The saturation field of the Hubbard model on the stacked square-octagon lattice

Spin-½ electrons move on an infinite three-dimensional lattice with sites A, B, C and D in each cell. Each cell's bonds, with the far end's cell offset in brackets, are of three types:
  α (in squares): A–B, A–D, B–C, C–D, with t = 1
  β (between squares): A–C(1,0,0), B–D(0,1,0), with t = 1
  γ (between layers): A–A(0,0,1), B–B(0,0,1), C–C(0,0,1), D–D(0,0,1), with t = 0.25
Each site has five bonds.

  H = −Σ_bonds t T_ij + Σ_sites (U/2) q_i²,

with T_ij = Σ_σ (c†_iσ c_jσ + h.c.) and q_i = n_i − 1. Here U = 4. There is n = 1 electron per site. A field adds −ω times the total Sᶻ. What is the least ω = ω_c at which the state with all spins up is a ground state?

Bounds are rounded outwards (lower ones down, upper ones up), and Lanczos's values of Δ up; a tiny safety margin can shift even round values. Percentages come from the printed bounds.

A lower bound on ω_c. The polarized state cannot hop, and is an eigenstate of H with energy 0 per site. If one flipped spin changes H by Δ, a dilute gas of them wins for ω < −Δ. Apply S⁻_A − S⁻_B + S⁻_C − S⁻_D, summed over the cells R with phase exp(ik·R) at k = (π, π, π). Lanczos's recursion from this state has the diagonal elements 0, 4, 4, 4, 4 and squared couplings 12.5, 12.17, ≈10.545, ≈12.992. Numbers marked ≈ are rounded from exact fractions, which the later steps use. Two vectors give Δ = 2 − √(4 + 12.5) ≤ −2.0620, and further ones −2.6165, −2.7944 and −2.8839.
A larger basis has every configuration, up to translation, that H reaches in a few steps from a flip within one site. With 76 of them, the lowest Δ is about −1.902 at k = (0, 0, 0), −1.973 at (0, 0, π/2), −2.042 at (0, 0, π), −2.263 at (0, π, 0), −2.406 at (0, π, π), −2.486 at (π, π, 0) and −2.630 at (π, π, π). At k = (π, π, π) the proved bounds are:
steps | configurations | ω_c is at least
1 | 24 | 2.0620
2 | 76 | 2.6296
3 | 180 | 2.8188
4 | 360 | 2.9021
5 | 636 | 2.9513
The flip can also fall apart. A hole at k = (π, π, π) changes H by at most −1.5000, and a distant down electron at k = (0, 0, 0) by at most −1.5000, so ω_c ≥ 3, which is better.

An upper bound. Spread the terms of one cell of H − ωSᶻ over equivalent places in a cluster operator h, or in several (I, II, …). The whole is then a positive sum of symmetric copies of these, so if all spins up is lowest in each, it is an exact ground state. The table has the least ω for which this was proved, with each type of term's total shared equally and with the shares optimized. In equal sharing, each of several clusters counts once for every symmetric copy that it has per cell. All sites are equivalent. Sites are named by position, so B100 is site B of cell (1,0,0).
row | sites | bonds | equal weights | optimized | excess over 3 | seconds
(a) | A000 B000; A000 C100; A000 A001 | 1α; 1β; 1γ | 8.199 | 5.281 | 76% | 0.1
(b) | A000 B000 D010; A000 B000 A001 | 1α 1β; 1α 1γ | 8.642 | 4.707 | 57% | 0.3
(c) | A000 B000 A001 C100 | 1α 1β 1γ | 7.082 | 4.423 | 47% | 0.1
(d) | A000 B000 A001 B001 D010 | 2α 1β 2γ | 5.167 | 4.305 | 44% | 0.3
(e) | A000 B000 C000 B001 D010 | 2α 1β 1γ | 6.626 | 4.187 | 40% | 0.2
(f) | A000 B000 C000 D000 A001 C100 | 4α 1β 1γ | 5.868 | 4.066 | 36% | 0.8
(g) | A000 A001 B001 D001 A002 C101 | 2α 1β 2γ | 8.186 | 4.071 | 36% | 0.5
(h) | A000 B000 C000 D000 A001 B001 D010 | 5α 1β 2γ | 6.265 | 3.985 | 33% | 3
(i) | A000 A001 B001 C001 D001 A002 C101 | 4α 1β 2γ | 6.927 | 3.971 | 32% | 3

Row (a), with sites numbered from 1 as listed, has bonds α 12 in I, β 12 in II and γ 12 in III. At ω = 5.29, take
  h on I = −4 T_12 + 4.571(q_1² + q_2²)/2 − 12.085(Sᶻ_1 + Sᶻ_2)/2.
  h on II = −2 T_12 + 2.286(q_1² + q_2²)/2 − 6.042(Sᶻ_1 + Sᶻ_2)/2.
  h on III = −T_12 + 1.143(q_1² + q_2²)/2 − 3.033(Sᶻ_1 + Sᶻ_2)/2.
All spins up has −6.0425, −3.021 and −1.5165. With Sᶻ lower by ½, 1, 3/2, … the lowest levels exceed that by about 1.31, 0.008, 7.35, 12.09 on I; 0.65, 0.004, 3.67, 6.04 on II; 0.33, 0.008, 1.85, 3.03 on III. So ω_c ≤ 5.29. The table's 5.281 has a separate certificate, not shown, with less rounded coefficients.

Row (b) has bonds α 12, β 23 in I and α 12, γ 13 in II. At ω = 4.71, take
  h on I = −1.591 T_12 − 2 T_23 + 0.322 q_1² + 2.927 q_2² + 0.855 q_3² − 2.141 Sᶻ_1 − 4.83 Sᶻ_2 − 2.691 Sᶻ_3.
  h on II = −2.409 T_12 − T_13 + 2.779 q_1² + 1.476 q_2² − 0.359 q_3² − 4.587 Sᶻ_1 − 3.243 Sᶻ_2 − 1.348 Sᶻ_3.
All spins up has −4.831 and −4.589. The levels exceed that by about 0.43, 0.002, 1.39, 2.21, 7.00, 9.66 on I; 0.002, 0.004, 0.69, 1.72, 6.61, 9.18 on II. So ω_c ≤ 4.71. The table's 4.707 has a separate certificate.

Row (e) has bonds α 12 23, β 25, γ 24. At ω = 4.19, take
  h = −4(T_12 + T_23)/2 − 2 T_25 − T_24 + 1.745(q_1² + q_3²)/2 + 5.183 q_2² + 0.2 q_4² + 0.872 q_5² − 4.846(Sᶻ_1 + Sᶻ_3)/2 − 8.376 Sᶻ_2 − 1.115 Sᶻ_4 − 2.423 Sᶻ_5.
All spins up has −8.38. The levels exceed that by about 0.32, 0.003, 0.80, 1.28, 2.87, 3.39, 5.12, 5.57, 13.42, 16.76. So ω_c ≤ 4.19. The table's 4.187 has a separate certificate.

Row (f) has bonds α 12 14 23 34, β 16, γ 15. At ω = 4.07, take
  h = −3.526(T_12 + T_14)/2 − 0.474(T_23 + T_34)/2 − 2 T_16 − T_15 + 4.698 q_1² + 2.088(q_2² + q_4²)/2 − 0.069 q_3² + 0.399 q_5² + 0.884 q_6² − 7.582 Sᶻ_1 − 4.637(Sᶻ_2 + Sᶻ_4)/2 − 0.555 Sᶻ_3 − 1.058 Sᶻ_5 − 2.448 Sᶻ_6.
All spins up has −8.14. The levels exceed that by about 0.09, 0.003, 0.25, 0.57, 1.39, 1.83, 3.38, 3.91, 5.47, 6.05, 13.23, 16.28. So ω_c ≤ 4.07. The table's 4.066 has a separate certificate.

Row (i) is best, and equal weights reach only 5.167. Result: 3 ≤ ω_c ≤ 3.971. So no larger complex can lie more than 0.971 per flip below the best of the trial states. The upper bound comes from row (i), by a separate certificate that is not shown.